Is the CCSD density matrix that of any state? Thionylimide (HNSO) with S–O at 2.1 Å, (10e, 9o)

The model geometry is planar Cs, with these bond lengths in Å: N–S 1.52; S–O 1.47; N–H 1.03. Angles: O–S–N 120°, H–N–S 115°. Dihedral: H–N–S–O 0°. From there S–O is set to 2.1 Å, the pieces moving rigidly. H is the Coulomb Hamiltonian of 10 electrons in the 9 natural orbitals of a ¹A′ CASSCF/cc-pVDZ solution, with 11 inner orbitals (10 a′, 1 a″) kept full. This finite model is defined by its integrals in double precision, and its lower bounds say nothing about the continuum.

Orbitals (Cs labels; main atomic weights):
1 (a′): σ(N–H); N 2p 56%, H 1s 32%
2 (a′): σ(N–S); N 2p 55%, S 3p 41%
3 (a″): π(N–S); S 3p 63%, N 2p 34%
4 (a′): σ(S–O); O 2p 53%, S 3p 34%
5 (a″): mixed π; O 2p 65%, N 2p 28%
6 (a″): π*(N–S, S–O); N 2p 35%, S 3p 32%, O 2p 32%
7 (a′): σ*(S–O); O 2p 44%, S 3p 41%
8 (a′): σ*(N–S); S 3p 42%, N 2p 25%, non-valence 13%
9 (a′): σ*(N–H); H 1s 56%, N 2p 28%

The determinant Φ with occupations |222220000⟩ lies at −527.1204 hartree. E is H's lowest singlet eigenvalue, in millihartree (mEh) from there, and −E will be called the correlation energy. Which positivity conditions do the CCSD moments break, and does that take the CCSD energy below E?

Energy bounds are rounded outwards (lower ones down, upper ones up), and the Hartree–Fock, MP2, CCSD and CCSD(T) energies towards E. The bounds' gaps, and the percentages that follow, come from the printed numbers.

⟨H⟩ is linear in the one- and two-electron density matrices (the moments), so its minimum under conditions that every state obeys is a lower bound, here certified in interval arithmetic. The minimizing moments are called the optimum. With annihilators a, occupations n = a†a and their total N, ⟨B†B⟩ ≥ 0 for any linear combination B of monomials aa (D), a†a† (Q) or a†a (G). For aaa (T1) or a†aa (T2), the three-electron terms cancel in ⟨B†B + BB†⟩ ≥ 0. The moments are spin-invariant, and obey the sum rules ⟨X(N − 10)⟩ = ⟨XS_z⟩ = 0 for X = 1 or a†a.

Full CI (2,688 ¹A′ functions) gives a state Ψ with the leading weights |222220000⟩ 0.730, |222202000⟩ 0.110, |222111100⟩ 0.049, |222020200⟩ 0.035, |222002200⟩ 0.019, |222102100⟩ 0.0072. Ψ proves E ≤ −258.42 and is numerically exact, so a lower bound's gap to that is its own slack. MP2, CCSD (iterated from the CISD amplitudes) and CCSD(T) are floating-point values for the same H, on the restricted Hartree–Fock solution that Φ relaxes to. Its HOMO–LUMO gap is 0.42 hartree. In mEh from Φ, it lies at −71.37, MP2 at −173.40, CCSD at −240.32 and CCSD(T) at −256.97. Counted from Hartree–Fock, as is usual, the correlation energy would be only 187.05 mEh, and the shares of −E below would be 1.4 times as large.

The CCSD moments are symmetrized matrix elements between its left (Λ) and right states. They obey the sum rules and give its energy, but since the two states differ, squares need not be positive. Like the optima, they are uncertified. In this selection, n with no arrow counts both spins, and S is an orbital's spin.
rounded mean of | Ψ | CCSD | DQG+T1+T2 | DQG
n₁ | 1.977 | 1.979 | 1.976 | 1.972
n₂ | 1.972 | 1.977 | 1.971 | 1.964
n₃ | 1.970 | 1.969 | 1.966 | 1.954
n₄ | 1.817 | 1.856 | 1.797 | 1.794
n₅ | 1.657 | 1.862 | 1.664 | 1.668
n₆ | 0.368 | 0.161 | 0.364 | 0.356
n₇ | 0.192 | 0.153 | 0.213 | 0.232
n₈ | 0.025 | 0.023 | 0.026 | 0.031
n₉ | 0.021 | 0.021 | 0.022 | 0.027
a†₆↑a†₆↓a₅↓a₅↑ | −0.313 | −0.174 | −0.300 | −0.315
a†₇↑a†₇↓a₄↓a₄↑ | −0.211 | −0.160 | −0.222 | −0.235
a†₉↑a†₉↓a₁↓a₁↑ | −0.081 | −0.081 | −0.081 | −0.093
S₆·S₇ | −0.032 | −0.041 | −0.032 | −0.048
S₄·S₅ | −0.030 | −0.039 | −0.030 | −0.038

An eigenvalue is the least value of a condition's mean square over B with coefficients of norm 1. For the CCSD moments:
condition | eigenvalue | its operator B
D | −0.013 | 0.95 a₆↓a₆↑ + 0.18 a₅↓a₅↑ + 0.14 a₆↓a₅↑ − 0.14 a₆↑a₅↓ + …
Q | −0.016 | 0.44 a†₅↑a†₇↓ + 0.44 a†₅↓a†₇↑ + 0.41 a†₄↑a†₆↓ + 0.41 a†₄↓a†₆↑ − 0.33 a†₄↑a†₅↓ + …
G | −0.029 | 0.53 a†₅↑a₆↑ + 0.53 a†₅↓a₆↓ − 0.41 a†₄↑a₇↑ − 0.41 a†₄↓a₇↓ − 0.13 a†₃↑a₆↑ + …
T1 | −0.021 | 0.70 a₆↓a₆↑a₄↑ + 0.50 a₇↑a₆↑a₅↓ − 0.38 a₇↑a₆↓a₅↑ − 0.14 a₇↑a₆↑a₃↓ + 0.13 a₆↓a₅↑a₄↑ + …
T2 | −0.048 | 0.46 a†₄↓a₇↓a₅↑ − 0.36 n₆↑a₅↑ + 0.35 a†₄↑a₇↑a₅↑ − 0.31 a†₅↓a₆↓a₅↑ + 0.29 n₅↑a₆↑ + …

CCSD violates D, for example on orbitals 4 [σ(S–O)], 5 [mixed π], 6 [π*(N–S, S–O)] and 7 [σ*(S–O)]. Take B₁ = a₆↑a₄↑, B₂ = a₇↑a₅↑ and B₃ = a₇↑a₆↑.
rounded mean of | Ψ | CCSD
B₁†B₁ = n₄↑n₆↑ | 0.148 | 0.063
B₂†B₂ = n₅↑n₇↑ | 0.060 | 0.057
B₃†B₃ = n₆↑n₇↑ | 0.030 | 0.011
B₁†B₂ = a†₄↑a†₆↑a₇↑a₅↑ | −0.065 | −0.061
B₁†B₃ = −n₆↑a†₄↑a₇↑ | 0.007 | −0.011
B₂†B₃ = n₇↑a†₅↑a₆↑ | −0.007 | −0.003
For B = B₁ + B₂ + B₃, the last column gives ⟨B†B⟩ = 0.063 + 0.057 + 0.011 − 2×0.061 − 2×0.011 − 2×0.003 = −0.019, against 0.108 in Ψ.

CCSD violates Q, for example on orbitals 4 [σ(S–O)], 5 [mixed π], 6 [π*(N–S, S–O)] and 7 [σ*(S–O)]. Take B₁ = a†₄↑a†₆↑ and B₂ = a†₅↑a†₇↑.
rounded mean of | Ψ | CCSD
B₁†B₁ = (1−n₄↑)(1−n₆↑) = 1 − n₄↑ − n₆↑ + n₄↑n₆↑ | 0.056 | 0.055
B₂†B₂ = (1−n₅↑)(1−n₇↑) = 1 − n₅↑ − n₇↑ + n₅↑n₇↑ | 0.135 | 0.050
B₁†B₂ = a₆↑a₄↑a†₅↑a†₇↑ = a†₅↑a†₇↑a₆↑a₄↑ | −0.065 | −0.061
In the last column the cross term's size exceeds the Cauchy–Schwarz limit √(0.055×0.050) = 0.052. For B = B₁ + B₂, ⟨B†B⟩ = 0.055 + 0.050 − 2×0.061 = −0.017, against 0.061 in Ψ.

CCSD violates G, for example on orbitals 5 [mixed π] and 6 [π*(N–S, S–O)]. Take B₁ = a†₆↑a₅↓ and B₂ = a†₅↑a₆↓.
rounded mean of | Ψ | CCSD
B₁†B₁ = n₅↓(1−n₆↑) = n₅↓ − n₅↓n₆↑ | 0.793 | 0.880
B₂†B₂ = (1−n₅↑)n₆↓ = n₆↓ − n₅↑n₆↓ | 0.148 | 0.029
B₁†B₂ = a†₅↓a₆↑a†₅↑a₆↓ = −a†₅↑a†₅↓a₆↓a₆↑ | 0.313 | 0.174
In the last column the cross term's size exceeds the Cauchy–Schwarz limit √(0.880×0.029) = 0.160. For B = B₁ − 5B₂, ⟨B†B⟩ = 0.880 + 25×0.029 − 10×0.174 = −0.135, against 1.363 in Ψ.

CCSD violates T1, for example on orbitals 4 [σ(S–O)], 5 [mixed π], 6 [π*(N–S, S–O)] and 7 [σ*(S–O)]. Take B₁ = a₇↓a₇↑a₅↑ and B₂ = a₇↑a₆↑a₄↓ (braces are anticommutators).
rounded mean of | Ψ | CCSD
{B₁†, B₁} = n₅↑n₇↑n₇↓ + (1−n₅↑)(1−n₇↑)(1−n₇↓) = 1 − n₅↑ − n₇↑ − n₇↓ + n₅↑n₇↑ + n₅↑n₇↓ + n₇↑n₇↓ | 0.152 | 0.048
{B₂†, B₂} = n₄↓n₆↑n₇↑ + (1−n₄↓)(1−n₆↑)(1−n₇↑) | 0.013 | 0.016
{B₁†, B₂} = −[n₇↑ + (1−n₇↑)]a†₅↑a†₇↓a₆↑a₄↓ = −a†₅↑a†₇↓a₆↑a₄↓ | 0.024 | 0.039
In the last column the cross term's size exceeds the Cauchy–Schwarz limit √(0.048×0.016) = 0.028. For B = B₁ − B₂, ⟨B†B + BB†⟩ = 0.048 + 0.016 − 2×0.039 = −0.014, against 0.117 in Ψ.

CCSD violates T2, for example on orbitals 4 [σ(S–O)], 5 [mixed π], 6 [π*(N–S, S–O)] and 7 [σ*(S–O)]. Take B₁ = a†₆↓a₇↑a₅↑ and B₂ = a†₅↓a₅↑a₄↑.
rounded mean of | Ψ | CCSD
{B₁†, B₁} = n₅↑(1−n₆↓)n₇↑ + (1−n₅↑)n₆↓(1−n₇↑) = n₆↓ − n₅↑n₆↓ + n₅↑n₇↑ − n₆↓n₇↑ | 0.157 | 0.049
{B₂†, B₂} = n₄↑n₅↑(1−n₅↓) + (1−n₄↑)(1−n₅↑)n₅↓ | 0.011 | 0.016
{B₁†, B₂} = −[n₅↑ + (1−n₅↑)]a†₅↓a†₇↑a₆↓a₄↑ = −a†₅↓a†₇↑a₆↓a₄↑ | 0.024 | 0.039
In the last column the cross term's size exceeds the Cauchy–Schwarz limit √(0.049×0.016) = 0.028. For B = B₁ − B₂, ⟨B†B + BB†⟩ = 0.049 + 0.016 − 2×0.039 = −0.013, against 0.120 in Ψ.

The lower bounds L are:
conditions | L | gap over −E | seconds
DQ | −1911.27 | 640% | 0.6
DQG | −285.80 | 11% | 1.2
DQG+T1 | −273.45 | 5.8% | 2.5
DQG+T1+T2 | −263.59 | 2.0% | 23
Each comes with an identity ⟨H⟩ − L = a sum of squares, which holds for any moments that obey the sum rules. Split by condition, the certificates found give, in mEh:
certificate | moments | D | Q | G | T1 | T2 | rounding | ⟨H⟩ − L
DQ | Ψ | 564.91 | 1087.92 | – | – | – | 0.02 | 1652.85
DQ | CCSD | 571.03 | 1099.92 | – | – | – | 0.00 | 1670.95
DQG | Ψ | 1.23 | 5.53 | 20.61 | – | – | 0.01 | 27.38
DQG | CCSD | 1.13 | 6.48 | 37.88 | – | – | −0.01 | 45.48
DQG+T1 | Ψ | 0.21 | 1.26 | 8.28 | 5.28 | – | 0.00 | 15.03
DQG+T1 | CCSD | 0.21 | 2.01 | 25.97 | 4.93 | – | 0.01 | 33.13
DQG+T1+T2 | Ψ | 0.00 | 0.17 | 2.46 | 0.01 | 2.51 | 0.02 | 5.17
DQG+T1+T2 | CCSD | 0.00 | 1.33 | 10.00 | 0.01 | 11.92 | 0.01 | 23.27

CCSD is at least 18.10 mEh above E (about 7.0% of −E), although no state has its moments. CCSD(T) is at least 1.45 mEh above E (about 0.56% of −E). MP2 is at least 85.02 mEh above E (about 33% of −E).